Two electrons on a ring with two barriers

Two electrons (ħ = m = 1) move in the continuum on a ring of circumference 4, with −2 ≤ x ≤ 2, in the potential v(x) = 2χ[−1.5, −0.5] + 0.2χ[0.75, 1.25], where χ is 1 on its interval and 0 elsewhere. They have the softened Coulomb repulsion w(r) = 1/√(r² + 1) along the chord r = (4/π)|sin(πΔx/4)|. E is the lowest singlet without flux. What does a flux Φ of half a quantum do?

Bounds, including those on w and one-electron levels, are rounded outwards (lower ones down, upper ones up). Tabulated gaps come from the printed numbers.

The lowest one-electron levels are:
Φ | orbital | free wavenumber | energy to first order in v | certified at least
0 | 1 | 0 | 0 + 0.525 | 0.304
0 | 2, 3 | ±(1/2)π | 1.234 + 0.525 ± 0.341 | 1.385, 2.151
½ | 1, 2 | ±(1/4)π | 0.308 + 0.525 ± 0.426 | 0.399, 0.999
Dropping w gives E ≥ 2 × 0.304 = 0.608, and w ≥ w(4/π) ≥ 0.617 raises that to 1.225.

A preliminary trial state gives E ≤ 1.41. Bazley's inequality w ≥ P[P(w + c)⁻¹P]⁻¹P − c holds for any projection P and shift c > 0. If P keeps the orbital products with energy under the cutoff 1.41 + c, all others stay at or above 1.41, and a finite matrix gives the bound. For the orbitals (1,1) alone, ⟨w⟩ ≈ 0.802 would become 1/0.55786 − 1 ≈ 0.793 at c = 1. The cutoff 2.41 keeps (1,1) and (1,2), where 1/(w + 1) ≈ [[0.558, 0], [0, 0.536]]. From unrounded entries and orbital energies, H becomes [[1.4015, 0], [0, 2.5577]], which gives 1.401. The final trial state's main configurations in the first eight orbitals have these uncertified weights.
orbitals | energy | in that matrix's lowest state | in the final trial state
(1,1) | 2 × 0.304 = 0.608 | 1.0000 | 0.9967
(2,2) | 2 × 1.385 = 2.770 | left out | 0.0020
(1,3) | 0.304 + 2.151 = 2.455 | left out | 0.0010
(3,3) | 2 × 2.151 = 4.302 | left out | 0.0003
all others | – | under 0.0005 | under 0.0005

Rayleigh–Ritz gives upper bounds, and gaps are relative to w's effect, 0.796.
c | cutoff | states | lower | upper | gap | time
1 | 2.41 | 2 | 1.4015 | 1.4114 | 1.2% | 30 ms
3 | 4.41 | 6 | 1.40390 | 1.40424 | 0.043% | 30 ms
10 | 11.41 | 15 | 1.404050 | 1.404086 | 0.0045% | 30 ms
30 | 31.41 | 38 | 1.404052 | 1.404084 | 0.0040% | 30 ms
At the fixed cutoff 11.41, c = 0.5 gives 1.404017, c = 5 gives 1.404046, c = 10 gives 1.404050 and c = 11 gives only the omitted states' 11.41 − 11 = 0.41. Altogether 1.404052 ≤ E ≤ 1.404084. Even without w, the enclosures of the orbital energies would leave a gap of 2.8×10⁻⁵.

The same method encloses the other states.
state | bound without w | main orbitals and weight | lower | upper | minus E
lowest triplet at Φ = 0 | 1.689 | (1,2), over 99% | 2.374428 | 2.374469 | [0.970344, 0.970417]
lowest singlet at Φ = ½ | 0.798 | (1,1), over 99% | 1.615794 | 1.615812 | [0.211710, 0.211760]
lowest triplet at Φ = ½ | 1.398 | (1,2), over 99% | 2.083115 | 2.083164 | [0.679031, 0.679112]
The flux raises the ground state by between 0.211710 and 0.211760. The ground state is a singlet at both fluxes.

Other repulsions give:
w | ground state at Φ = 0 | at Φ = ½ | shift
0.1/√(r² + 1) | singlet [0.68910, 0.68914] | singlet [0.88047, 0.88050] | [0.19133, 0.19140]
0.25/√(r² + 1) | singlet [0.80908, 0.80912] | singlet [1.00389, 1.00392] | [0.19477, 0.19484]
0.5/√(r² + 1) | singlet [1.00832, 1.00836] | singlet [1.20883, 1.20885] | [0.20047, 0.20053]
1.5/√(r² + 1) | singlet [1.79609, 1.79613] | singlet [2.01870, 2.01872] | [0.22257, 0.22263]